Casimir bounds for Ni₁₁ as an 11-site fragment of the square lattice

All 11 sites are Ni²⁺ (s = 1). H = Σ J Sᵢ·Sⱼ over 12 bonds (model values, cm⁻¹):
J = 20 on 1–6, 3–4, 5–6, 5–10, 6–7, 6–11, 8–9, 9–10, 10–11
J = 4 on 1–2, 2–3, 2–7
Bound E₀, the lowest of its 177,147 energies, by splitting H into solvable pieces.

Bounds are rounded outwards (lower ones down, upper ones up). Gaps, the slack and its shares come from the printed numbers.

If H is a sum of pieces, E₀ is at least the sum of their lowest eigenvalues. S(A) sums the spins on the sites A, so S(A)² = Σ s(s+1) + 2Σ Sᵢ·Sⱼ. Two such spins of sizes a and b, coupled to c (written a ⊗ b → c), have S(A)·S(B) = [c(c+1) − a(a+1) − b(b+1)]/2. Images are under the 4 symmetries generated by (5 11) and (1 7).

Minimizing each bond, E₀ ≥ −3×4×1×(1 + 1) − 9×20×1×(1 + 1) = −384. That would need S₆·S(1,5,7,11) = −4×2 = −8, below its minimum −5.

A star is a site with some of its neighbours. A linear program shares the couplings among stars:
  20 S₆·S(1,5,7,11) ≥ −20×1×(4 + 1) = −100
  4 S₂·S(1,3,7) ≥ −4×1×(3 + 1) = −16
  20 S₁₀·S(5,9,11) ≥ −20×1×(3 + 1) = −80
  20 S₃·S₄ ≥ −20×1×(1 + 1) = −40
  20 S₈·S₉ ≥ −20×1×(1 + 1) = −40
So E₀ ≥ −100 − 16 − 80 − 40 − 40 = −276. Bicliques such as S(1,7)·S(2,6) gain nothing.

Any state's mean energy bounds E₀ from above. A collinear state with 2, 4, 6, 8, 10 down satisfies every bond and gives −9×20 − 3×4 = −192. In a coupled state Sᵢ acts as gᵢS(A) (projection theorem), with g = 1 at first. Joining A to B adds the energy K times the product S(A)·S(B), where K = Σ J gᵢgⱼ over the bonds between them:
  Align S(1,7) to 2: g = 1/2.
  Align S(2,6) to 2: g = 1/2.
  Align S(5,11) to 2: g = 1/2.
  Align S(8,10) to 2: g = 1/2.
  S₃ with S₄, 1 ⊗ 1 → 0: product (0 − 2 − 2)/2 = −2, K = 20, energy −40.
  S(8,10) with S₉, 2 ⊗ 1 → 1: product (2 − 6 − 2)/2 = −3, K = 2×20×(1/2) = 20, energy −60; g scales by (6 − 3)/2 = 3/2 and −1/2.
  S(5,11) with S(8,9,10), 2 ⊗ 1 → 1: product (2 − 6 − 2)/2 = −3, K = 2×20×(1/2)×(3/4) = 15, energy −45; g scales by (6 − 3)/2 = 3/2 and −1/2.
  S(1,7) with S(5,8,9,10,11), 2 ⊗ 1 → 3: product (12 − 6 − 2)/2 = 2, K = 0, energy 0; g scales by (6 + 2)/12 = 2/3 and 1/3.
  S(1,5,7…11) with S(2,6), 3 ⊗ 2 → 1: product (2 − 12 − 6)/2 = −8, K = 2×4×(1/3)×(1/2) + 2×20×(1/3)×(1/2) + 2×20×(1/4)×(1/2) = 13, energy −104.
So E₀ ≤ −40 − 60 − 45 − 104 = −249, with S = 1 carried by S(1,2,5…11).

method | certified E₀ | relative gap to −260.55
12 bonds | ≥ −384.00 | 47%
+ 25 stars | ≥ −276.00 | 5.9%
+ 2 bicliques | ≥ −276.00 | 5.9%
+ mixtures of S(A)², S(B)², S(A)·S(B) on pairs, ≤ 6 connected sites, stars or bicliques (0.2 s) | ≥ −276.00 | 5.9%
SDP, ⟨O†O⟩ ≥ 0 for O linear in the spins (38 moments, <0.1 s) | ≥ −384.01 | 47%
SDP, O quadratic (852 moments, 0.7 s) | ≥ −261.61 | 0.41%
collinear | ≤ −192.00 | 26%
coupled | ≤ −249.00 | 4.4%
matrix-product state (41 multiplets kept, S = 1, 1 s) | ≤ −260.55 | 0

Uncertified ⟨Sᵢ·Sⱼ⟩, averaged over images, in the matrix-product state (coupled state in brackets): −1.378 (−1.333) on 1–2, −1.242 (−1.333) on 1–6, −0.451 (0.000) on 2–3, −1.963 (−2.000) on 3–4, −1.202 (−1.000) on 5–6, −1.358 (−1.125) on 5–10, −1.745 (−1.500) on 8–9, −1.075 (−1.500) on 9–10. The last split's slack, −260.55 + 276 = 15.45, divides among its pieces by how far their means in that state (from unrounded correlations) exceed their minima:
piece | mean | minimum | share with images
20 S₈·S₉ | −34.9 | −40 | 33%
20 S₁₀·S(5,9,11) | −75.8 | −80 | 27%
4 S₂·S(1,3,7) | −12.8 | −16 | 21%
20 S₆·S(1,5,7,11) | −97.8 | −100 | 14%
20 S₃·S₄ | −39.26 | −40 | 5%